Anharmonic zero-point energy of OCP⁻

In dimensionless normal coordinates q ∈ ℝ⁴, without rotational and Coriolis terms, model OCP⁻ by H = Σωᵢ(pᵢ² + qᵢ²)/2 + V₃ + V₄ + 0.3Σqᵢ⁶, with pᵢ = −i∂ᵢ. In cm⁻¹, ω₁ = 1837 (C–O stretch), ω₂ = 819 (C–P stretch), ω₃ = 501 (bend) and ω₄ = 501 (bend), and

V₃ = −79q₁³ − 126q₁²q₂ + 40q₁q₂² + 83(q₁q₃² + q₁q₄²) − 30q₂³ + 36(q₂q₃² + q₂q₄²),
V₄ = 7.6q₁⁴ + 7.7q₁²q₂² − 27(q₁²q₃² + q₁²q₄²) + 1.4q₂⁴ − 4.8(q₂²q₃² + q₂²q₄²) + 2.9(q₃⁴ + q₄⁴) + 5.9q₃²q₄².

These are the leading terms, rounded, of a fit to B3LYP/def2-TZVPPD gradients, and the sextic wall is added by hand. Bound the lowest eigenvalue E. All claims are about this model, not about experiment.

Bounds, including any figure marked "at least", are rounded outwards (lower ones down, upper ones up), and the threshold for t is rounded up. Widths and percentages come from the printed numbers.

The wall is needed. Without it, the potential along q = t(0, −1, 1, 0) is 660t² − 6t³ − 0.5t⁴, negative beyond t = 30.9, so a wave packet moved out there has arbitrarily low energy.

The harmonic ground state has energy 1829, plus ¾(7.6 + 1.4 + 5.8) + ¼(7.7 − 54 − 9.6 + 5.9) = −1.4 from V₄ and 2.25 from the wall. So E ≤ 1829.85. At second order, V₃'s mean slopes lower this by 15.5²/3674 + 72²/1638 = 3.2302, and its three-quantum states by 3.6917 (0.8834 from q₁²q₂). The result, 1822.9281, is no bound.

For polynomials Wᵢ(q), ‖(∂ᵢ + Wᵢ)ψ‖² ≥ 0 says that pᵢ² ≥ ∂ᵢWᵢ − Wᵢ². So E ≥ L if the potential plus Σωᵢ(∂ᵢWᵢ − Wᵢ²)/2 − L is a sum of squares. A semidefinite program finds W and Gram matrices of sizes 16, 8, 8 and 3, which are then made exact and checked. The slack is the distance from L to the best upper bound, 1822.89, relative to the 6.96 by which the harmonic state lies above that.

terms in Wᵢ | coefficients | L | slack | time
linear | 8 | 1233.4 | 8470% | 200 ms
linear, and qᵢ², qᵢ³ | 14 | 1660.6 | 2330% | 90 ms
any quadratic (without qᵢ³) | 22 | 1611.3 | 3040% | 100 ms
cubic in qᵢ and one other mode | 42 | 1821.3 | 23% | 200 ms
any cubic | 48 | 1821.5 | 20% | 200 ms

Ritz's method gives E ≤ 1826.66 with up to 2 quanta (15 states), 1822.91 with up to 4 quanta (70 states) and 1822.89 with up to 6 quanta (210 states). Up to 14 quanta change none of these digits.

The last certificate's largest terms are

W₁ ≈ 0.9957q₁ − 0.0573q₁q₂ − 0.0427q₁² + 0.0307q₃² + 0.0307q₄²
W₂ ≈ 1.0019q₂ − 0.0747 − 0.0363q₂² − 0.0255q₁² + 0.0236q₁q₂
W₃ ≈ 0.9974q₃ + 0.0541q₁q₃ + 0.042q₂q₃ − 0.0264q₁²q₃ + 0.0053q₃³
W₄ ≈ 0.9974q₄ + 0.0541q₁q₄ + 0.042q₂q₄ − 0.0264q₁²q₄ + 0.0053q₄³

To first order, −126q₁²q₂ calls for 2·(−126)/4493 = −0.056 as the coefficient of q₁q₂ in W₁; the optimum has −0.057. The dual program is a relaxation: it minimizes the energy over moments of q that obey just these inequalities. The next table gives the fall in L when one Wᵢ alone is kept linear, and uncertified moments for linear W / cubic W / the best Ritz state.

mode | loss | ⟨q⟩ | ⟨q²⟩ | ⟨q⁴⟩
1 (1837) | 160 | −0.075 / 0.008 / 0.008 | 0.828 / 0.508 / 0.507 | 17.62 / 0.78 / 0.77
2 (819) | 27 | 0.059 / 0.089 / 0.088 | 0.635 / 0.513 / 0.512 | 9.41 / 0.78 / 0.79
3 (501) | 1.0 | 0 | 0.787 / 0.503 / 0.501 | 19.58 / 0.77 / 0.75
4 (501) | 1.0 | 0 | 0.787 / 0.503 / 0.501 | 19.58 / 0.77 / 0.75

Of the first row's slack, the second row (one-mode terms) removes 72%, and the fourth (those and pairs of modes) 99.73%. For this model of OCP⁻, 1821.5 ≤ E ≤ 1822.89, a width of 0.076% of E. The harmonic value 1829 is too high by at least 6.1, and the second-order one is too high by at least 0.038. With the wall raised from 0.3, the same methods give [1824.4, 1827.5] (width 3.1) at 0.9 and [1833.9, 1842.0] (width 8.1) at 3.

Gaps and ratios use the printed bounds unless stated. Intermediate decimals and uncertified values are each rounded from full precision. The final lower bound is the row 'any cubic', and needs its whole certificate, not just the terms printed.